Quantum bond vibrations in a C₉H₇⁻ skeleton with one four-membered ring and one six-membered ring

In a Su–Schrieffer–Heeger model without Coulomb terms, 10 π electrons in all, each of spin ½, move on 9 carbon atoms, bonded along 1–2–3–4–5–6–7–8–3, 2–9–4. The one-electron matrix h has −t on each of the 10 bonds, and each t is the coordinate of its own untruncated oscillator, with the potential (t − 1)²/κ and the quantum ω. In units of an unstrained bond's hopping, κ = 0.6 and ω = 0.1. Enclose the ground energy E, counted from the free oscillators' zero-point energy.

Bounds are rounded outwards (lower ones down, upper ones up), and both terms of a bond's energy are rounded so as to lower it. The tables' gaps come from the printed numbers.

At t = 1, det(x + h) = x(x⁸ − 10x⁶ + 29x⁴ − 29x² + 8). The occupied Hückel levels are −2.419, −1.565, −1.121, −0.667, 0, which before rounding give −11.542. A Lewis structure that doubles 2–9, 3–8, 4–5, 6–7, at t = 1.6, gives E ≤ −4·2.6 = −10.4.

At any geometry the electrons' energy is at least −tr|X| + μ, with X = h − μ, and tr|X| ≤ tr(A + XA⁻¹X)/2 for every matrix A > 0. That is quadratic in the t's, so H lies above a set of softened harmonic oscillators. For μ = 0 and a diagonal A, each atom adds −A/2. A bond gains −ct², with c the mean of 1/A on its two atoms, and its ground energy is −c/(1 − κc) + (ω/2)(√(1 − κc) − 1).
A = 2.1, as in McClelland's bound, gives E ≥ −9·1.05 − 10(0.6667 + 0.0078) = −16.195. Better, take A = 1.5 on the one atom with one bond, 2 on the five atoms with two bonds and 2.4 on the three atoms with three bonds:
one bond of type 1–3: c = 13/24, 1 − κc = 27/40, energy −0.8025 − 0.009
three bonds of type 2–2: c = 1/2, 1 − κc = 7/10, energy −0.7143 − 0.0082
four bonds of type 2–3: c = 11/24, 1 − κc = 29/40, energy −0.6322 − 0.0075
two bonds of type 3–3: c = 5/12, 1 − κc = 3/4, energy −0.5556 − 0.0067
So E ≥ −(1·1.5 + 5·2 + 3·2.4)/2 − 1·0.8115 − 3·0.7225 − 4·0.6397 − 2·0.5623 = −16.0124.

From above, relaxing the bonds to t = 1 + κp, with p the bond order, moves the levels to −3.18, −2.15, −1.54, −1.04, 0, at an elastic cost of 2.150. From the unrounded levels, that determinant gives E ≤ −13.677, and mixing in states with one phonon and one electron–hole pair gives E ≤ −13.711 (30 ms). The unrounded levels' HOMO–LUMO gap goes from 0.667 to 1.037. The tables give upper minus lower bound relative to the upper bound's gain over Hückel, here 2.169. The choice A = |X|, with μ at the Fermi level, makes the inequality exact at one geometry. At the relaxed one its diagonal is 1.35, 2.13, 1.97, 2.08, 1.79, 1.86, 1.82, 1.85, 1.50. The first two rows are worked above, and each later bound is a separate certificate with a full matrix A.
A | E ≥ | gap
a number | −16.195 | 115%
by number of bonds | −16.0124 | 106%
|X| with every t ≈ 1.35 | −13.998 | 13%
|X| at the relaxed geometry | −13.825 | 5.3%
optimized (30 ms) | −13.821 | 5.1%

At the relaxed geometry the comparison potential touches the true one and is convex, so for classical nuclei that geometry is the global minimum (to 10⁻⁶ in energy). The optimized A leaves frequencies of 0.52, 0.63, 0.66, 0.67, 0.72, 0.75, 0.77, 0.81, 0.82, 0.87 times ω. Against the determinant it loses 0.144, 2.6% of that in the potential's minimum and 97.4% in zero-point energy, while the phonon admixture gains 0.034. Uncertified:
bonds | Hückel p | relaxed t | mean t in the lower bound
1–2 | 0.82 | 1.51 | 1.50
2–3 | 0.29 | 1.14 | 1.15
2–9 | 0.47 | 1.27 | 1.27
3–4 | 0.48 | 1.29 | 1.28
3–8 | 0.69 | 1.43 | 1.42
4–5 | 0.59 | 1.35 | 1.35
4–9 | 0.49 | 1.31 | 1.30
5–6 | 0.67 | 1.40 | 1.40
6–7 | 0.65 | 1.39 | 1.39
7–8 | 0.62 | 1.37 | 1.37

one change | range of relaxed t | E ≥, relaxed A | E ≥, optimized A | E ≤ | gap
ω = 0.03 | as above | −13.722 | −13.722 | −13.688 | 1.6%
ω = 0.3 | as above | −14.119 | −14.087 | −13.769 | 14%
ω = 0.5 | as above | −14.413 | −14.336 | −13.818 | 23%
ω = 1 | as above | −15.147 | −14.907 | −13.912 | 42%
κ = 0.1 | 1.03 to 1.08 | −11.925 | −11.925 | −11.903 | 6.1%
κ = 0.2 | 1.05 to 1.17 | −12.306 | −12.305 | −12.264 | 5.7%
κ = 0.3 | 1.08 to 1.25 | −12.686 | −12.685 | −12.625 | 5.5%
κ = 1.2 | 1.23 to 2.06 | unstable | −16.098 | −15.893 | 4.7%
κ = 1.5 | 1.26 to 2.35 | unstable | −17.255 | −16.989 | 4.9%